Exactly solvable pieces for the SU(3) Heisenberg model on a bond-depleted simple cubic lattice, J = (2/3, 1, 1)

SU(3) spins, each with three colours, sit on an infinite simple cubic lattice with 1/9 of its bonds removed. Its 3D cell has three sites (A1, A2, B), and A1(1,0,0) is A1 shifted by (1,0,0) cells. Each cell's eight bonds form three symmetry classes:
class 1, J₁ = 2/3: A1–A1(1,0,0), A2–A2(1,0,0) (making chains)
class 2, J₂ = 1: A1–B, A1–B(0,−1,0), A2–B(0,0,1), A2–B(0,1,1) (making one-dimensional strands)
class 3, J₃ = 1: A1–A2, A1–A2(0,−1,0) (making chains)
H = Σ J Pᵢⱼ counts each bond once, and Pᵢⱼ swaps two sites' colours. Bound the ground-state energy per site, e.

Decimal bounds are rounded outwards (lower ones down, upper ones up). Gaps and percentages come from the printed numbers.

Let pₖ be the mean of ⟨P⟩ over class k. The classes have 2/3, 4/3 and 2/3 bonds per site, so e = (4/9)p₁ + (4/3)p₂ + (2/3)p₃. An operator inequality on a small piece, averaged over its symmetry copies, constrains p₁, p₂ and p₃ in any state. Minimizing e under such constraints gives a lower bound. A piece's sites are numbered as listed. The sum C of all swaps within a set equals Σ (column − row) over the boxes of its Young diagram, which has at most three rows, and subsets' diagrams combine by the Littlewood–Richardson rule. Diagrams are given by row lengths, in the order of the C terms.

Single bonds allow −1 ≤ p₁, p₂, p₃ ≤ 1, so e ≥ −22/9, with the optimum p = (−1, −1, −1).

Stars.
(a) On the four-arm star {B, A1, A1(0,1,0), A2(0,0,−1), A2(0,−1,−1)}, P₁₂+P₁₃+P₁₄+P₁₅ = C(1…5) − C(2…5) has minimum −2, at [2,2,1] [2,2] (C = −2, 0) and [3,1,1] [3,1] (C = 0, 2), and next −1, at [4,1] [4] (C = 5, 6). Its four bonds of class 2 give 4p₂ ≥ −2, which the last optimum's −4 violates.
(b) The four-arm star {A1, A2, B, A2(0,−1,0), B(0,−1,0)} has the levels of (a). Its bonds 1–3, 1–5 (class 2) and 1–2, 1–4 (class 3) give 2p₂ + 2p₃ ≥ −2, which the last optimum's −4 violates.
(c) On the six-arm star {A1, A2, B, A1(1,0,0), A1(−1,0,0), A2(0,−1,0), B(0,−1,0)}, P₁₂+P₁₃+P₁₄+P₁₅+P₁₆+P₁₇ = C(1…7) − C(2…7) has minimum −2, at [3,3,1] [3,3] (C = 1, 3), [4,2,1] [4,2] (C = 3, 5) and [5,1,1] [5,1] (C = 7, 9), and next −1. Its bonds 1–4, 1–5 (class 1), 1–3, 1–7 (class 2) and 1–2, 1–6 (class 3) give 2p₁ + 2p₂ + 2p₃ ≥ −2, which the last optimum's −6 violates.
By (a), (b) and (c), e = (1/6)(4p₂) + (1/9)(2p₂ + 2p₃) + (2/9)(2p₁ + 2p₂ + 2p₃) ≥ −1/3 − 2/9 − 4/9 = −1, now at p = (0, −1/2, −1/2).

Complete multipartite pieces.
(d) On the square {A1, A1(0,1,0), A2, B} (opposite corners first), P₁₃+P₁₄+P₂₃+P₂₄ = C(1…4) − C(3,4) − C(1,2) has minimum −2, at [2,1,1] [2] [1,1] (C = −2, 1, −1) and [2,2] [2] [2] (C = 0, 1, 1), up to swapping like groups of sites, and next 0, for example at [2,1,1] [1,1] [1,1] (C = −2, −1, −1). Its bonds 1–4, 2–4 (class 2) and 1–3, 2–3 (class 3) give 2p₂ + 2p₃ ≥ −2, which the last optimum's −2 just meets.
They gain nothing, as p = (0, −1/2, −1/2) still satisfies all 3 inequalities kept for these pieces. The others are 2p₁ + 2p₃ ≥ −2, from equal weights on the square {A1, A2(1,0,0), A2, A1(1,0,0)} (opposite corners first); and 4p₂ ≥ −2, from equal weights on the square {A1, A2(0,−1,−1), B, B(0,−1,0)} (opposite corners first).

Trial states give upper bounds.
A group of n sites, antisymmetrized in n colours, has P = −1 inside. Between groups of n and m sites with s colours in common, ⟨P⟩ = s/(nm).
Colour {A1} with 1, {A2, B(0,1,1)} with 2,3, {A1(1,0,0), B(1,−1,0)} with 2,3 and {A2(1,0,0)} with 1, and repeat by (2,0,0), (0,1,0) and (0,0,1). Then p₁ = 0, p₂ = (2 × (−1) + 4 × 0 + 2 × 1/2)/8 = −1/8 and p₃ = 0, so e ≤ −1/6 < −0.1666.
Colour {A1, A2, B} with 1,2,3, and repeat in every cell. Then p₁ = 1/3, p₂ = (−1 + 3 × 1/3)/4 = 0 and p₃ = (−1 + 1/3)/2 = −1/3, so e ≤ −2/27 < −0.0740.
Random colours have e = 22/27, and the first state gains 53/54 on that.

Each row keeps the pieces above it, except in the last column. Gaps run from the exact fractions above to the −1/6 of the first state, relative to that gain.
pieces added | inequalities kept for these pieces (the strongest for each left side) | e ≥ | gap | e ≥ from these and single bonds
single bonds | 6 | −2.4445 | 232% | −2.4445
stars | 16 | −1.0000 | 85% | −1.0000
complete multipartite pieces | 3 | −1.0000 | 85% | −1.2223
The last column also rests on:
  for complete multipartite pieces, e = (1/9)(2p₂ + 2p₃) + (2/9)(2p₁ + 2p₃) + (5/18)(4p₂) ≥ −2/9 − 4/9 − 5/9 = −11/9
Of the inequalities kept in all rows together, 13 aren't printed above, as no bound in the table needs them.

So −1.0000 ≤ e ≤ −0.1666. The first state leaves slack 3/2 in (a), 7/4 in (b) and 7/4 in (c). Multiplied by 1/6, 1/9 and 2/9, that is 30%, 23% and 47% of the gap of 5/6. With e ≤ −1/6, single bonds and the lettered inequalities force −0.500 ≤ p₂ ≤ 0.563.

Varying J₁ alone also uses:
  2p₁ + 2p₂ ≥ −2, from equal weights on the four-arm star {A1, B, A1(1,0,0), A1(−1,0,0), B(0,−1,0)}
The bound is then a broken line:
J₁ | optimal p | e ≥
0 to 1 | (0, −1/2, −1/2) | −1
1 to 2 | (−1/2, −1/2, 0) | −2/3 − (1/3)J₁